Two-mode Rabi model with a Stark term and a cross-Kerr term: lowest level of a sector

A doublet (σz = ±1, σ₊ = σ₋† = |↑⟩⟨↓|) couples to untruncated oscillators a and b. In units of a's quantum,
H = a†a + b†b + 1.5σz + 0.25σz a†a + 0.05a†a b†b + 0.3(ab + a†b†)(σ₊ + σ₋).
Enclose the lowest energy E among the states that H connects to |1,0,↓⟩ (one quantum in a, none in b).

Bounds are rounded outwards (lower ones down, upper ones up). Gaps, misses and percentage errors come from the printed numbers.

abσ₊ annihilates |1,0,↓⟩, and a†b†σ₊ and a†b†σ₋ alternately generate |1,0,↓⟩, |2,1,↑⟩, |3,2,↓⟩, |4,3,↑⟩, |5,4,↓⟩, …. In this chain d(n) = ⟨n|H|n⟩ and β(n) = ⟨n−1|H|n⟩², counting sites from 0.
|2j+1,2j,↓⟩: d(2j) = (2j+1) + 2j − 1.5 − 0.25(2j+1) + 0.05(2j+1)(2j) = 0.2j² + 3.6j − 0.75, β(2j) = 0.09(2j+1)(2j).
|2j+2,2j+1,↑⟩: d(2j+1) = (2j+2) + (2j+1) + 1.5 + 0.25(2j+2) + 0.05(2j+2)(2j+1) = 0.2j² + 4.8j + 5.1, β(2j+1) = 0.09(2j+2)(2j+1).
Thus d = −0.75, 5.1, 3.05, 10.1, 7.25, 15.5, 11.85, 21.3, … and β = 0, 0.18, 0.54, 1.08, 1.8, 2.7, 3.78, 5.04, ….

For any weight q > 0, a link can lower the energy by at most qψ(n)² + (β/q)ψ(n−1)², by a completed square. So H ≥ diag R, with R(n) = d(n) − q(n) − β(n+1)/q(n+1) and q(0) = 0. The weights q(2j) = 2j+1 and q(2j+1) = 2.5(2j+2) give, for n ≥ 1,
R(2j) = 0.2j² + 3.6j − 0.75 − (2j+1) − 0.036(2j+1) = 0.2j² + 1.528j − 1.786,
R(2j+1) = 0.2j² + 4.8j + 5.1 − 2.5(2j+2) − 0.09(2j+2) = 0.2j² − 0.38j − 0.08.
So R = −0.786, −0.08, −0.058, −0.26, 2.07, … and E ≥ R(0) = −0.786.

Now keep sites 0 to 3 exact. For the tail, q(2j) = 1.2(2j+1) and q(2j+1) = 2.5(2j+2) give, for n ≥ 1,
R(2j) = 0.2j² + 3.6j − 0.75 − 1.2(2j+1) − 0.036(2j+1) = 0.2j² + 1.128j − 1.986,
R(2j+1) = 0.2j² + 4.8j + 5.1 − 2.5(2j+2) − 0.075(2j+2) = 0.2j² − 0.35j − 0.05.
Beyond site 3, R(n) ≥ R(5) = 0.05 ≥ x = −0.7815, so there the pivots of H − x, eliminated inwards by p(n) = d(n) − x − β(n+1)/p(n+1), are at least q(n). From q(4) = 6, rounding down:
p(3): 10.8815 − 1.8/6 → 10.5815
p(2): 3.8315 − 1.08/10.5815 → 3.7294
p(1): 5.8815 − 0.54/3.7294 → 5.7367
p(0): 0.0315 − 0.18/5.7367 → 0.0001
All are positive, so E ≥ −0.7815. The state ψ = (100, −7, 1) has Σψ² = 10050 and Σdψ² = −7500 + 249.9 + 3.05 = −7247.05, and the links subtract 2(700√0.18 + 7√0.54) ≥ 604.2, so ⟨H⟩ ≤ (−7247.05 − 604.2)/10050 ≤ −0.7812.

The coupling lowers the level by S = d(0) − E ≈ 0.0314. Each row is a separate certificate, whose pivots keep more digits than the worked ones.
last site kept | lower (pivots) | upper (chain cut there) | gap/S | time
1 | −0.78141 | −0.78060 | 0.026 | 4 ms
2 | −0.781379 | −0.781356 | 7.3e-4 | 3 ms
3 | −0.78137759 | −0.78137699 | 1.9e-5 | 3 ms
4 | −0.781377445 | −0.781377433 | 3.8e-7 | 5 ms

The bound −0.786 misses by 15% of S, of which 86% is ⟨R⟩ − R(0) and 14% the dropped squares. Uncertified, ⟨a†a⟩ ≈ 1.01, ⟨b†b⟩ ≈ 0.00587 and ⟨σz⟩ ≈ −0.989.

Second-order perturbation theory about site 0 gives −0.75 − 0.18/5.85 ≈ −0.7807692, which is too high by 1.9% of S. Fourth order adds (0.18/5.85²)(0.18/5.85 − 0.54/3.8) ≈ −0.0005856, and the sum, −0.7813548, is too high by 0.072% of S. Without the odd links (rotating-wave approximation) the lowest level is the unpaired |1,0,↓⟩, at −0.75, which is too high by 100% of S.

With the couplings scaled by λ, new round weights, and the miss and S taken from each row's upper bound:
λ | bound from the least R | E | its miss/S
0.25 | −0.752250 | [−0.751926, −0.751925] | 17%
0.5 | −0.75900 | [−0.75773, −0.75772] | 17%
1.5 | −0.83100 | [−0.82247, −0.82246] | 12%
2 | −0.9300 | [−0.8842, −0.8841] | 34%
3 | −1.2000 | [−1.1021, −1.1020] | 28%